Power iteration with two-sided bounds for a lattice exciton on a trigonal bipyramid

The bonds ⟨ij⟩ are 1–2, 1–3, 1–4, 1–5, 2–3, 2–4, 2–5, 3–4, 3–5. An electron hops with amplitude −t and a hole with −t′. They have energy U on the same site and V on bonded sites. Enclose the lowest eigenvalue E₀ for
  (a) t = 3; t′ = 4; U = −3; V = −1
  (b) t = 1; t′ = 2; U = −6; V = −2
  (c) t = 1; t′ = 2; U = −4; V = −1
  (d) t = 2 on 1–2, 1–3, 2–3 and 3 elsewhere; t′ = 2; U = −4; V = −1

Bounds are rounded outwards (lower ones down, upper ones up). Percentages come from the rounded numbers as printed.

(a) Let ψ depend on the particles' sites, in the order named. No off-diagonal element is positive, so by Perron–Frobenius some ground state is nonnegative and has every symmetry. Up to the site permutations (1 2 3), (1 2) and (4 5), the amplitudes (with their weights) are ψ₁ on [1,1] (3), ψ₂ on [1,2] (6), ψ₃ on [1,4] (6), ψ₄ on [4,1] (6), ψ₅ on [4,4] (2), ψ₆ on [4,5] (2). The weight w counts the configurations that share an amplitude. H is symmetric for the squared norm Σ wψ², and ⟨H⟩ = Σ wψ(Hψ)/Σ wψ². On the amplitudes, H acts as
  (Hψ)₁ = −3ψ₁ − 14ψ₂ − 8ψ₃ − 6ψ₄
  (Hψ)₂ = −7ψ₁ − 8ψ₂ − 8ψ₃ − 6ψ₄
  (Hψ)₃ = −4ψ₁ − 8ψ₂ − 7ψ₃ − 3ψ₅ − 3ψ₆
  (Hψ)₄ = −3ψ₁ − 6ψ₂ − 9ψ₄ − 4ψ₅ − 4ψ₆
  (Hψ)₅ = −9ψ₃ − 12ψ₄ − 3ψ₅
  (Hψ)₆ = −9ψ₃ − 12ψ₄

For any positive ψ, E₀ lies between the least and the greatest ratio Hψ/ψ (Collatz–Wielandt), taken entry by entry. A well-chosen constant minus H amplifies the ground state. Apply −3 − H repeatedly, removing common factors. Each row gives valid bounds, rounded outwards, with the first entry that sets each, and the best are kept:
ψ | Hψ | least ratio | greatest ratio
(1, 1, 1, 1, 1, 1) | (−31, −29, −25, −26, −24, −21) | −31.0000 (ψ₁) | −21.0000 (ψ₆)
(28, 26, 22, 23, 21, 18) | (−762, −718, −591, −603, −537, −474) | −27.6154 (ψ₂) | −25.5714 (ψ₅)
(678, 640, 525, 534, 474, 420) | (−18398, −17270, −14189, −14256, −12555, −11133) | −27.1357 (ψ₁) | −26.4873 (ψ₅)
The last ψ has ⟨H⟩ = −215363766/8003490 ≤ −26.9087.

Hence −27.1357 ≤ E₀ ≤ −26.9087, a gap of 0.95% of the trial energy's depth below the best unsymmetrized configuration (at −3). Numerically (uncertified) E₀ ≈ −26.9111, so the lower bound has 99% of the slack.

(b) Now
  (Hψ)₁ = −6ψ₁ − 6ψ₂ − 4ψ₃ − 2ψ₄
  (Hψ)₂ = −3ψ₁ − 5ψ₂ − 4ψ₃ − 2ψ₄
  (Hψ)₃ = −2ψ₁ − 4ψ₂ − 4ψ₃ − ψ₅ − ψ₆
  (Hψ)₄ = −ψ₁ − 2ψ₂ − 6ψ₄ − 2ψ₅ − 2ψ₆
  (Hψ)₅ = −3ψ₃ − 6ψ₄ − 6ψ₅
  (Hψ)₆ = −3ψ₃ − 6ψ₄

Apply −3 − H repeatedly:
ψ | Hψ | least ratio | greatest ratio
(1, 1, 1, 1, 1, 1) | (−18, −14, −12, −13, −15, −9) | −18.0000 (ψ₁) | −9.0000 (ψ₆)
(15, 11, 9, 10, 12, 6) | (−212, −156, −128, −133, −159, −87) | −14.5000 (ψ₆) | −13.2500 (ψ₅)
(167, 123, 101, 103, 123, 69) | (−2350, −1726, −1422, −1415, −1659, −921) | −14.0793 (ψ₃) | −13.3478 (ψ₆)
The last ψ has ⟨H⟩ = (−1177350 − 1273788 − 861732 − 874470 − 408114 − 127098)/(83667 + 90774 + 61206 + 63654 + 30258 + 9522) ≤ −13.9275.

Hence −14.0793 ≤ E₀ ≤ −13.9275, a gap of 1.9% of the trial energy's depth below the best unsymmetrized configuration (at −6). Numerically E₀ ≈ −13.9357, so the lower bound has 95% of the slack.

(c) Now
  (Hψ)₁ = −4ψ₁ − 6ψ₂ − 4ψ₃ − 2ψ₄
  (Hψ)₂ = −3ψ₁ − 4ψ₂ − 4ψ₃ − 2ψ₄
  (Hψ)₃ = −2ψ₁ − 4ψ₂ − 3ψ₃ − ψ₅ − ψ₆
  (Hψ)₄ = −ψ₁ − 2ψ₂ − 5ψ₄ − 2ψ₅ − 2ψ₆
  (Hψ)₅ = −3ψ₃ − 6ψ₄ − 4ψ₅
  (Hψ)₆ = −3ψ₃ − 6ψ₄

Apply −3 − H repeatedly:
ψ | Hψ | least ratio | greatest ratio
(1, 1, 1, 1, 1, 1) | (−16, −13, −11, −12, −13, −9) | −16.0000 (ψ₁) | −9.0000 (ψ₆)
(13, 10, 8, 9, 10, 6) | (−162, −129, −106, −110, −118, −78) | −13.2500 (ψ₃) | −11.8000 (ψ₅)
(123, 99, 82, 83, 88, 60) | (−1580, −1259, −1036, −1032, −1096, −744) | −12.8456 (ψ₁) | −12.4000 (ψ₆)
The last ψ has ⟨H⟩ = (−583020 − 747846 − 509712 − 513936 − 192896 − 89280)/(45387 + 58806 + 40344 + 41334 + 15488 + 7200) ≤ −12.6424.

Hence −12.8456 ≤ E₀ ≤ −12.6424, a gap of 2.4% of the trial energy's depth below the best unsymmetrized configuration (at −4). Numerically E₀ ≈ −12.6465, so the lower bound has 98% of the slack.

(d) Now
  (Hψ)₁ = −4ψ₁ − 8ψ₂ − 4ψ₃ − 6ψ₄
  (Hψ)₂ = −4ψ₁ − 5ψ₂ − 4ψ₃ − 6ψ₄
  (Hψ)₃ = −2ψ₁ − 4ψ₂ − 5ψ₃ − 3ψ₅ − 3ψ₆
  (Hψ)₄ = −3ψ₁ − 6ψ₂ − 5ψ₄ − 2ψ₅ − 2ψ₆
  (Hψ)₅ = −9ψ₃ − 6ψ₄ − 4ψ₅
  (Hψ)₆ = −9ψ₃ − 6ψ₄

Apply −1 − H repeatedly:
ψ | Hψ | least ratio | greatest ratio
(1, 1, 1, 1, 1, 1) | (−22, −19, −17, −18, −19, −15) | −22.0000 (ψ₁) | −15.0000 (ψ₆)
(21, 18, 16, 17, 18, 14) | (−394, −340, −290, −320, −318, −246) | −18.8889 (ψ₂) | −17.5714 (ψ₆)
(373, 322, 274, 303, 300, 232) | (−6982, −6016, −5000, −5630, −5484, −4284) | −18.7185 (ψ₁) | −18.2481 (ψ₃)
The last ψ has ⟨H⟩ = −43169286/2328449 ≤ −18.5399.

Hence −18.7185 ≤ E₀ ≤ −18.5399, a gap of 1.2% of the trial energy's depth below the best unsymmetrized configuration (at −4). Numerically E₀ ≈ −18.5430, so the lower bound has 98% of the slack.